Searching for the best lower bound from a fixed number of operators: 4 electrons in 7 orbitals of BeN⁺ at 3.45 Å

BeN⁺, with its nuclei 3.45 Å apart along z. We keep 4 electrons in 7 localized ROHF/cc-pVTZ orbitals of the triplet, and freeze the other 6. Filled in the mean field: 1 = σ(Be–N). Half filled: 2 = px(N), 3 = py(N). Empty: 4 = pz(Be), 5 = px(Be), 6 = py(Be), 7 = σ*(Be–N).

Let a_p and b_p remove an up and a down electron from orbital p, and E_pq = a_p†a_q + b_p†b_q. Then H = Σ h_pq E_pq + ½ Σ (pq|rs) (E_pq E_rs − δ_qr E_ps) is defined by these rounded integrals, with h_pq = h_qp and (pq|rs) = (qp|rs) = (rs|pq). Any others are set to zero. That can drop small repulsion integrals, apart from their mean field, which we add to h. With that and the rounding, this H is only a model of the active space. Energies are in millihartree.
h11 = −1395, h22 = −2080, h33 = −2080, h44 = −970, h55 = −955, h66 = −955, h77 = −1819, h14 = −78, h17 = 398, h25 = 7, h36 = 7, h47 = −24
(11|11) = 306, (11|22) = 285, (11|33) = 285, (11|44) = 291, (11|55) = 290, (11|66) = 290, (11|77) = 309, (22|22) = 753, (22|33) = 676, (22|44) = 150, (22|55) = 146, (22|66) = 146, (22|77) = 537, (33|33) = 753, (33|44) = 150, (33|55) = 146, (33|66) = 146, (33|77) = 537, (44|44) = 374, (44|55) = 327, (44|66) = 327, (44|77) = 206, (55|55) = 364, (55|66) = 325, (55|77) = 205, (66|66) = 364, (66|77) = 205, (77|77) = 494
(12|12) = 9, (13|13) = 9, (14|14) = 54, (15|15) = 50, (16|16) = 50, (17|17) = 135, (23|23) = 38, (27|27) = 28, (37|37) = 28, (45|45) = 21, (46|46) = 21, (47|47) = 17, (56|56) = 19, (57|57) = 21, (67|67) = 21
(11|14) = 22, (11|17) = 4, (11|47) = 15, (22|14) = 28, (22|17) = −209, (22|25) = −9, (22|36) = −8, (22|47) = 21, (33|14) = 28, (33|17) = −209, (33|25) = −8, (33|36) = −9, (33|47) = 21, (44|14) = −23, (44|17) = 81, (44|47) = −8, (55|14) = −6, (55|17) = 86, (66|14) = −6, (66|17) = 86, (77|14) = 27, (77|17) = −149, (77|25) = −5, (77|36) = −5, (77|47) = 20
(12|27) = −16, (13|37) = −16, (14|17) = −7, (14|47) = 29, (15|45) = −8, (15|57) = 32, (16|46) = −8, (16|67) = 32, (17|25) = 4, (17|36) = 4, (17|47) = −4, (45|57) = −5, (46|67) = −5

E₀ is the lowest energy of this finite-basis H for 4 electrons with total spin 1. ⟨H⟩ is linear in the moments γ_pq = ⟨E_pq⟩ and Γ(pq|rs) = ⟨E_pq E_rs⟩ − δ_qr γ_ps, the spin-free one- and two-electron reduced density matrices (RDMs). As H is real, we can take the state to be real, with γ_pq = γ_qp and Γ(pq|rs) = Γ(rs|pq) = Γ(qp|sr). Minimizing ⟨H⟩ over all values of the moments that meet a chosen set of necessary conditions is a semidefinite program, and gives a lower bound (the variational 2-RDM method, or bootstrap).

Our operators are the excitations E_pq, the triplet excitations M_pq = √6 b_p†a_q, the singlet pairs S_pq = b_q a_p + b_p a_q, the triplet pairs T_pq = √6 a_q a_p, the hole pairs S† and T†, and c_p = √2 a_p and c†. The square roots only clear fractions. Averaging a state over all directions of its spin leaves γ and Γ unchanged, so we always do so, for trial states too. Then γ and Γ determine the averages of our operators' products. Normal ordering gives
⟨M_pq†M_rs⟩ = 3δ_pr γ_qs − Γ(qp|rs) − 2Γ(qs|rp)
⟨S_pq†S_rs⟩ = Γ(pr|qs) + Γ(ps|qr)

The N-representability conditions that we impose are:
- Sum rules, two for the number of electrons and one for the total spin: Σ γ_pp = 4, Σ_r Γ(pq|rr) = 3γ_pq and Σ Γ(pq|qp) = −4.
- Box bounds: 0 ≤ γ_pp ≤ 2, 0 ≤ Γ(pp|qq) ≤ 4, and any other γ is within ±1 and Γ within ±2.
- ⟨A†A⟩ ≥ 0 for each single operator A above.
- The square O†O has ⟨O†O⟩ ≥ 0 for every real combination O of the operators in a chosen basis, so that their moment matrix ⟨A†B⟩ is positive semidefinite. It has a block for each type of operator, and the constant 1 counts as type E. Complete blocks give the P (S, T), Q (S†, T†) and G (E, M) conditions.

This H is small enough to diagonalize, so we do that first. To make a trial state, we take the main kets of the exact lowest state, and optimize and round their amplitudes. This trial state, which we don't normalize, gives an upper bound. In its kets, pq creates the singlet pair a_p†b_q† + a_q†b_p†, pp creates a_p†b_p†, and a lone p creates a_p†.
ψ = 20|11 2 3⟩ − 13|77 2 3⟩ − 8|12 3 7⟩ + 8|13 2 7⟩ + 4|47 2 3⟩ + 3|24 1 3⟩ + |17 2 3⟩ + |23 1 4⟩ − |27 3 4⟩ − |44 2 3⟩
Its energy is U ≈ −5004.743, and its correlation energy, counted from its first ket, is 121. The orbitals hold 1.21, 1.00, 1.00, 0.04, 0.00, 0.00 and 0.74 electrons, each rounded separately. By the gap we mean U minus the lower bound, and by a gain or loss a rise or fall of the lower bound. We also solve with complete blocks beforehand, and use that bound and E₀ to judge our progress and decide when to stop.

We start with the operators that come nearest to annihilating ψ, those whose ⟨A†A⟩ in ψ is under 0.1 times its average over all states with this number and spin:
Block E: E14, E15, E16, E23, E25, E26, E32, E34, E35, E36, E44, E45, E46, E54, E55, E56, E64, E65, E66, E75, E76
Block M: M14, M15, M16, M24, M25, M26, M34, M35, M36, M44, M45, M46, M54, M55, M56, M64, M65, M66, M74, M75, M76
Block S: all but S11, S12, S13, S17, S24, S27, S34, S37, S47 and S77
Block S†: S22†, S23†, S33†
Block T: all but T12, T13, T17, T23, T27, T34 and T37
Block c: c4, c5, c6
The bound is then −8765.

We may add 14 operators, and want the smallest gap. We first choose them greedily. At each step we look for single operators or small groups that would rule out the current minimizer, and shortlist them, mainly by cheap estimates that use ψ. We try each candidate by solving again, and keep the one that raises the bound most per operator. Those that we show or work through are picked afterwards: the winner, and a sample that favours large gains and violations. Choices are made before rounding, and ties or very near ties are broken arbitrarily. Gains, losses and computed bounds follow from the rounded gaps, so a very small gain or loss shows as zero. Moments, matrix entries, weights and other diagnostics are each rounded from unrounded values, so they can disagree in the last digits, or show as zero when small. Numbers are computed in floating point unless they are called proved. Proved bounds are rounded outwards, and the windows between them come from the printed numbers, as do percentages. By the minimizer we mean the optimal moments, taken near their analytic centre if they aren't unique.

The dual solution is a certificate: it writes ⟨H⟩ as the bound plus nonnegative terms, such as weighted squares. A term's slack is its value in ψ, so the slacks add up to the gap and show where the bound, or ψ, falls short. In a tight certificate, an operator's square can therefore have a large weight only if the operator nearly annihilates ψ. A certificate's split into squares isn't unique, so squares that we quote in different places can come from different splits.

Step 1. The gap is 3760. We try 30 candidates, and show 10.
Terms with most slack, taking at most one from each block: 293(2 + Γ(11|17)) has 500; the square of S44† with weight 118 has 454.
(a) The minimizer has Γ(11|47) = 2 (−0.03 in ψ; coefficient 30 in ⟨H⟩, counting every term with this moment), Γ(14|71) = 2 (0.07 in ψ; coefficient −14 in ⟨H⟩), Γ(11|44) = 0, Γ(11|77) = 0.00, Γ(14|41) = 0 and Γ(17|71) = 0.00. For O = S14 − S17,
⟨O†O⟩ = [Γ(11|44) + Γ(14|41)] + [Γ(11|77) + Γ(17|71)] − 2[Γ(11|47) + Γ(14|71)] = 0.00 + 0.00 − 8.00 = −8.00, against 0.13 in ψ.
Adding S17 would constrain Γ(15|75), Γ(16|76), Γ(14|74), Γ(12|72) and 3 more, whose box-bound terms have slack 128 + 128 + 117 + 64 + 111 = 548. It gains 542.
(b) The minimizer has Γ(17|47) = 2 (0.04 in ψ; coefficient −8 in ⟨H⟩) and Γ(77|77) = 0. For O = S14 − S77,
⟨O†O⟩ = [Γ(11|44) + Γ(14|41)] + 2Γ(77|77) − 4Γ(17|47) = 0.00 + 0.00 − 8.00 = −8.00, against 0.55 in ψ.
Adding S77 would constrain Γ(27|27), Γ(37|37), Γ(57|57), Γ(67|67) and 2 more, whose box-bound terms have slack 56 + 56 + 42 + 42 + 50 = 246. It gains 246.
(c) The minimizer has Γ(16|76) = −2 (0.00 in ψ; coefficient 64 in ⟨H⟩), γ11 = 0.66, γ66 = 0.17, Γ(11|66) = 0.00, Γ(16|61) = 0.00, Γ(66|77) = 0.00 and Γ(67|76) = 0.00. For O = M76 − 0.9 M61,
⟨O†O⟩ = [3γ66 − 2Γ(66|77) − Γ(67|76)] + 0.81[3γ11 − 2Γ(11|66) − Γ(16|61)] + 5.4Γ(16|76) = 0.51 + 1.60 − 10.80 = −8.69, against 2.9 in ψ.
Adding M61 would constrain Γ(16|76), Γ(16|16) and γ14, whose box-bound terms have slack 128 + 100 + 5 = 233. It gains 196.
Gains from other candidates: E17, E22 and E71 → 1022; E61 → 196; M11 → 43; M57 → 215; S11 → 364; S11 and S77 → 880; S47 → 501.
We keep S17, which takes a singlet pair from σ(Be–N) and σ*(Be–N). The new certificate has S17 in the square of S17 + 0.16 S55 + 0.16 S66 + 0.14 S44 + …, with weight 101, and its cross terms with S17 supply all of the coefficient 64 of Γ(15|75) in ⟨H⟩.

In tables, O combines the new operators, and perhaps some already in the basis, so that its square has a negative average at the minimizer.

Step 2. The gap is 3218. We try 30 candidates, and show 8.
The off-diagonal moments that lower the minimizer's energy most, relative to ψ, are Γ(17|22) = 2 (−0.12 in ψ; coefficient −418 in ⟨H⟩), Γ(17|33) = 2 (−0.12 in ψ; coefficient −418 in ⟨H⟩) and Γ(17|77) = 2 (0.19 in ψ; coefficient −298 in ⟨H⟩).
The minimizer has Γ(17|47) = 2 (0.04 in ψ; coefficient −8 in ⟨H⟩), γ44 = 1, γ77 = 0.01, Γ(11|77) = 0.01, Γ(17|71) = −0.01, Γ(44|77) = 0 and Γ(47|74) = 0. For O = M17 + 0.8 M74,
⟨O†O⟩ = [3γ77 − 2Γ(11|77) − Γ(17|71)] + 0.64[3γ44 − 2Γ(44|77) − Γ(47|74)] − 4.8Γ(17|47) = 0.02 + 1.92 − 9.60 = −7.66, against 1.5 in ψ.
Adding M17 would constrain γ47, Γ(17|52), Γ(17|63), Γ(17|47) and Γ(11|47), whose box-bound terms have slack 68 + 16 + 16 + 16 + 4 = 120. It gains 158.
Other candidates:
add | O | ⟨O†O⟩ | in ψ | gain
E22 | E22 − 0.9 E36 + 0.7 E14 | −4.2 | 0.84 | 21
E51 | E15 + 0.9 E51 | −2.9 | 1.0 | 85
M51 | M15 − 0.9 M51 | −8.7 | 2.9 | 85
S11 | S11 − 0.7 S14 + 0.7 S55 | −11 | 1.8 | 974
S11, S47, S77 | S11 − S47 + S77 | −24 | 0.1 | 1980
S77 | S77 − 0.7 S14 + 0.7 S55 | −11 | 0.6 | 311
S77† | S22† + 0.6 S77† | −3.4 | 0.62 | 92
We keep S11, which takes a singlet pair from σ(Be–N). To see why S17 and S11 go together, note that S17|12 3 7⟩ = 0.5 S11|11 2 3⟩ and S17|13 2 7⟩ = −0.5 S11|11 2 3⟩. In ψ, |12 3 7⟩, |13 2 7⟩ and |11 2 3⟩ have amplitudes −8, 8 and 20, so they cancel in S17 + 0.4 S11. Its square averages to 0.0041 in ψ, against 0.20 for S17 alone. The new certificate has S11 in the square of S17 + 0.8 S11 + 0.18 S44 + 0.16 S55 + …, with weight 95, and its cross terms with S11 supply all of the coefficient 54 of Γ(14|14) in ⟨H⟩.

Step 3. The gap is 2244. We try 31 candidates, and show 7.
Terms with most slack: the square of S44† with weight 122 has 466; 120(2 − Γ(17|22)) has 254.
Off the diagonal, the energy is lowered most by Γ(17|22) = 2 (−0.12 in ψ; coefficient −418 in ⟨H⟩), Γ(17|33) = 2 (−0.12 in ψ; coefficient −418 in ⟨H⟩) and Γ(17|17) = −2 (−0.54 in ψ; coefficient 135 in ⟨H⟩).
The minimizer has γ36 = 1 (0.00 in ψ; coefficient 14 in ⟨H⟩), Γ(11|36) = −0.68 (0.00 in ψ; coefficient 0 in ⟨H⟩), γ33 = 0.83, γ66 = 0.26, Γ(11|33) = 0.56, Γ(11|66) = 0.10, Γ(13|31) = −0.55, Γ(13|61) = 0 and Γ(16|61) = −0.05. For O = M16 − 0.9 M13,
⟨O†O⟩ = [3γ66 − 2Γ(11|66) − Γ(16|61)] + 0.81[3γ33 − 2Γ(11|33) − Γ(13|31)] − 1.8[3γ36 − 2Γ(11|36) − Γ(13|61)] = 0.63 + 1.56 − 7.85 = −5.66, against 0.67 in ψ.
Adding M13 would constrain Γ(17|63), whose box-bound term has slack 16. It gains 5.
Other candidates:
add | O | ⟨O†O⟩ | in ψ | gain
M57 | M57 − M75 | −11 | 2.2 | 79
M77 | M77 + 0.9 M74 | −13 | 1.0 | 12
S47 | S11 − S47 | −7.9 | 1.1 | 537
S77 | S77 + 0.7 S55 + 0.7 S66 | −11 | 0.7 | 493
S12†, S27† | S12† − S27† | −4.5 | 0.04 | 60
S77† | S22† + 0.8 S77† | −3.8 | 1.1 | 83
We keep S47, which takes a singlet pair from pz(Be) and σ*(Be–N). The new certificate has S47 in the square of S14 + 0.65 S47 − 0.12 S44 − 0.03 S11 + …, with weight 195, and its cross terms with S47 supply all of the coefficient −14 of Γ(14|17) in ⟨H⟩.

Steps 4 to 10, showing only what we keep:
step | gap | add | O | ⟨O†O⟩ | in ψ | gain
4 | 1707 | S77 | S77 + 0.7 S55 + 0.7 S66 | −11 | 0.7 | 469
5 | 1238 | E17, E22, E33, E71 | E17 − 0.9 E22 − 0.9 E33 + 0.9 E71 | −15 | 4.5 | 704
6 | 534 | E11 | E25 + E36 + 0.9 E11 | −5.0 | 1.7 | 289
7 | 244.9 | M77 | M74 + 0.9 M77 | −4.5 | 0.82 | 57.5
8 | 187.4 | M17 | M17 + 0.8 M77 | −4.1 | 1.5 | 42.6
9 | 144.8 | M22, M33 | M17 + 0.6 M22 + 0.6 M33 | −6.8 | 1.9 | 79.0
10 | 65.8 | 1 | E14 − E33 + 1.1 | −0.31 | 0.023 | 2.8

With 14 operators added, the bound is −5067.7 and the gap is 63.0.

Later choices can make earlier ones redundant, so we next try swaps. We take out each of the added operators in turn, try up to 20 likely others in its place, and list the best of them. For up to seven rounds we make the best swap, unless it gains very little. After the first round, a table may show only the best swap and a random sample of the others.

Swap 1. The gap is 63.0.
Slack in each block or other part of the certificate, leaving out any that rounds to zero: single operators 14, E 22, M 25, S 2.
Terms with most slack: the square of E44 + 0.77 E71 + 0.76 E17 + 0.69 E11 + … with weight 97 has 22; the square of M17 + 0.48 M22 + 0.48 M33 + 0.29 M44 + … with weight 17 has 21; the square of S37 with weight 26 has 7.
take out | gap without it | put in | gap then
1 | 65.8 | E77 | 63.0
E11 | 243.5 | E77 | 63.0
E17 | 259.6 | M11 | 225.9
E22 | 197.9 | E77 | 63.0
E33 | 197.9 | E77 | 63.0
E71 | 317 | M71 | 254.3
M17 | 151.1 | M71 | 92.6
M22 | 107.0 | M47 | 104.4
M33 | 107.0 | M47 | 104.4
M77 | 96.9 | T17 | 68.0
S11 | 413 | M41 | 320
S17 | 578 | S17† | 452
S47 | 104.7 | M47 | 67.4
S77 | 328 | S77† | 230.1
These swaps would gain very little, if anything, so we stop.

A greedy search favours the blocks that it has already opened. So for each block that lacks more than 7 operators at the start, we also try filling it first, and using the others only once it stops gaining. In both stages we undo any last steps that gain little per operator. These are the operators picked, with the gap after each:
Block E first: E17, E22 and E71 → 2738; E11 → 2195; E33 → 1518; E51 → 1308; E61 → 1099; E47 → 905; the constant → 736; E41 → 634; E74 → 562; E12, E27 and E72 → 402.
Block M first: M57 → 3545; M61 → 3347; M17 → 3181; M11 → 2587; M71 → 2343; M77 → 2139; M41 → 1956; M51 → 1863; M33 → 1793; M22 → 1696; M47 → 1648; M13 and M37 → 1558; M73 → 1514.
Block S first: S17 → 3218; S11 → 2244; S47 → 1707; S77 → 1238; S12 and S27 → 1110; S13 and S37 → 982; T12 and T27 → 797; T13 and T37 → 533; M77 → 466; M11 → 453.
Block S† first: S17† and S77† → 3526; S11† → 2923; S44† → 2665; S55† → 2414; S66† → 2152; S47† → 2026; S14† → 1877; S12† and S27† → 1865; S13† and S37† → 1741; S47 → 1240; the constant → 789.
Block T† first: we find no operator or small group in it that is worth adding.
We also try a beam search, with a tighter shortlist. It extends each basis by only its most promising candidates, and keeps the best four such bases of each size, counting those with equal gaps as one. It picks these, with the gap after each: S17 → 3218; S11, S47 and S77 → 1238; E17 → 1193; the constant → 941; E11 → 690; E71 → 364; E77 → 214.1; M47 → 150.7; E21 and E27 → 100.0; E13 and E73 → 40.3.

We can also work downwards, by completing blocks and then repeatedly dropping the new operators that the certificate needs least, until few enough are left:
blocks completed | new operators | gap with them all | left after pruning | gap
all | 131 | 8.89 | 1, E11, E17, E71, E77, S11, S12, S13, S17, S27, S37, S47, S77, T17 | 33.6
We also try completing block E, block M, block S† or block T†, but even that doesn't beat the greedy choice, so we don't prune them.

The best choice that we kept is the constant, E11, E17, E71, E77, S11, S12, S13, S17, S27, S37, S47, S77 and T17, with a gap of 33.6 against the greedy 63.0. It has 8 operators in common with the greedy choice.

Completing every block, which gives all of P, Q and G, would leave a gap of 8.89. Adding the T1 and T2 conditions as well, ⟨O†O + OO†⟩ ≥ 0 for every cubic O, would leave 5.47.

The sum-of-squares certificate for the conditions that we chose, rounded to rational numbers and verified in exact arithmetic, proves E₀ ≥ −5038.4. These are some of its main squares:
weight | operator | slack
241 | E44 + 0.86 E11 + 0.76 E66 − 1.47 + … | 26.6
61 | S14 − 0.62 S44 + 0.41 S47 − 0.41 S17 + … | 0.1
55 | E14 + 0.43 E17 − 0.25 E66 + 0.48 + … | 2.2
53 | T14 + 0.37 T17 − 0.1 T47 | 1.1
28 | S37 − 0.57 S13 | 0.3
28 | S27 − 0.57 S12 | 0.2
Since S14 takes an electron from the nearly empty pz(Be), it nearly annihilates ψ, and its square averages to only 0.0093 there.
Since E14 takes an electron from the nearly empty pz(Be), it nearly annihilates ψ, and its square averages to only 0.038 there.

With the trial state, we have proved −5038.4 ≤ E₀ ≤ −5004.7, a window of 33.7, or 28% of ψ's correlation energy. Our earlier diagonalization gave E₀ ≈ −5006.0, so the lower bound is off by 32.4 and the upper by 1.3.